The vorticity at which a superconducting disc nucleates in a non-uniform field

The linearized Ginzburg–Landau operator H = (−i∇ − A)² + 4r² acts on the continuum disc r < 1, with ∂ψ/∂r = 0 at r = 1. The field is B = 2 + 12r², so A_φ = r + 3r³. Which angular factor e^(imφ) has the lowest level E, and what is E?

Bounds are rounded outwards (lower ones down, upper ones up). Gaps come from the printed numbers.

The enclosed flux is Φ = r² + 3r⁴ quanta, and sector m has the potential (m − Φ)²/r² + 4r². Since 0 ≤ Φ ≤ 4, any m < 0 or m > 4 has a higher potential everywhere than the nearer of those two, and can't be lowest. Put x = r² and write the radial function as r^|m| f(x). For f > 0 obeying the boundary conditions, a sector's lowest level lies within the range of Hf/f (Barta). When its numerator and denominator are expanded in x^j(1 − x)^(n − j), with n the larger degree, Hf/f is a weighted mean of the ratios of their coefficients. Numerical solutions suggest separating the sectors at 5.6.

m = 0: Hf = −4x f″ − 4f′ + (5x + 6x² + 9x³)f, with f′(1) = 0.
  f = 19 − 25x + 15x² − 2x³ − x⁴ + x⁵, f′ = −25 + 30x − 6x² − 4x³ + 5x⁴,
  Hf/f = (100 − 145x + 61x² + 160x³ − 245x⁴ + 118x⁵ − 19x⁶ − 3x⁷ + 9x⁸)/(19 − 25x + 15x² − 2x³ − x⁴ + x⁵).
The ratios are 100/19 ≈ 5.26, 655/127 ≈ 5.16, 1846/372 ≈ 4.96, 3081/627 ≈ 4.91, 3395/669 ≈ 5.07, 2483/466 ≈ 5.33, 1135/209 ≈ 5.43, 284/56 ≈ 5.07, 36/7 ≈ 5.14, all below 5.6.

m = 1: Hf = −4x f″ − 8f′ − (2 + x − 6x² − 9x³)f, with f′(1) = −½f(1).
  f = 21 − 21x + 7x² + x³, f′ = −21 + 14x + 3x²,
  Hf/f = (126 − 147x + 85x² + 54x³ − 148x⁴ + 69x⁵ + 9x⁶)/(21 − 21x + 7x² + x³).
The ratios are 126/21 ≈ 6.00, 609/105 ≈ 5.80, 1240/217 ≈ 5.71, 1444/239 ≈ 6.04, 944/150 ≈ 6.29, 296/52 ≈ 5.69, 48/8 ≈ 6.00, all above 5.6.

m = 2: Hf = −4x f″ − 12f′ − (4 + 7x − 6x² − 9x³)f, with f′(1) = −f(1).
  f = 3 − 3x + x², f′ = −3 + 2x,
  Hf/f = (24 − 41x + 35x² + 2x³ − 21x⁴ + 9x⁵)/(3 − 3x + x²).
The ratios are 24/3 ≈ 8.00, 79/12 ≈ 6.58, 111/19 ≈ 5.84, 101/15 ≈ 6.73, 44/6 ≈ 7.33, 8/1 ≈ 8.00, all above 5.6.

m = 3: Hf = −4x f″ − 16f′ − (6 + 13x − 6x² − 9x³)f, with f′(1) = −(3/2)f(1).
  f = 7 − 7x + 2x², f′ = −7 + 4x,
  Hf/f = (70 − 129x + 121x² − 5x³ − 51x⁴ + 18x⁵)/(7 − 7x + 2x²).
The ratios are 70/7 ≈ 10.00, 221/28 ≈ 7.89, 305/44 ≈ 6.93, 284/34 ≈ 8.35, 136/13 ≈ 10.46, 24/2 ≈ 12.00, all above 5.6.

m = 4: Hf = −4x f″ − 20f′ − (8 + 19x − 6x² − 9x³)f, with f′(1) = −2f(1).
  f = 4 − 4x + x², f′ = −4 + 2x,
  Hf/f = (48 − 92x + 92x² − 7x³ − 30x⁴ + 9x⁵)/(4 − 4x + x²).
The ratios are 48/4 ≈ 12.00, 148/16 ≈ 9.25, 204/25 ≈ 8.16, 197/19 ≈ 10.37, 104/7 ≈ 14.86, 20/1 ≈ 20.00, all above 5.6.

So the ground state has m = 0. Polynomials fitted to flatten Hf/f about the numerical energies, checked exactly, for it and for m = 1, which lies about 0.786 higher:
degree | E ≥ | E ≤ | m = 1 level ≥ | ≤ | E's gap/splitting | seconds
3 | 4.73 | 5.60 | 5.86 | 6.01 | 1.1 | 0.01
4 | 5.03 | 5.27 | 5.87 | 6.00 | 0.31 | 0.02
6 | 5.1428 | 5.1469 | 5.93086 | 5.93126 | 0.0052 | 0.02
8 | 5.14473 | 5.14488 | 5.931018 | 5.931091 | 1.9e-4 | 0.03
11 | 5.14480402 | 5.14480429 | 5.931054266 | 5.931054342 | 3.4e-7 | 0.05

The candidate sectors' lowest levels are about 5.145 (m = 0), 5.931 (m = 1), 7.038 (m = 2), 9.594 (m = 3) and 13.961 (m = 4).

The lowest sector as B is scaled:
factor | m | lower | upper
0.3 | 0 | 2.2803 | 2.2804
0.55 | 0 | 3.0803 | 3.0804
0.85 | 0 | 4.4165 | 4.4166
1 | 0 | 5.1448 | 5.1449
1.1 | 0 | 5.6277 | 5.6278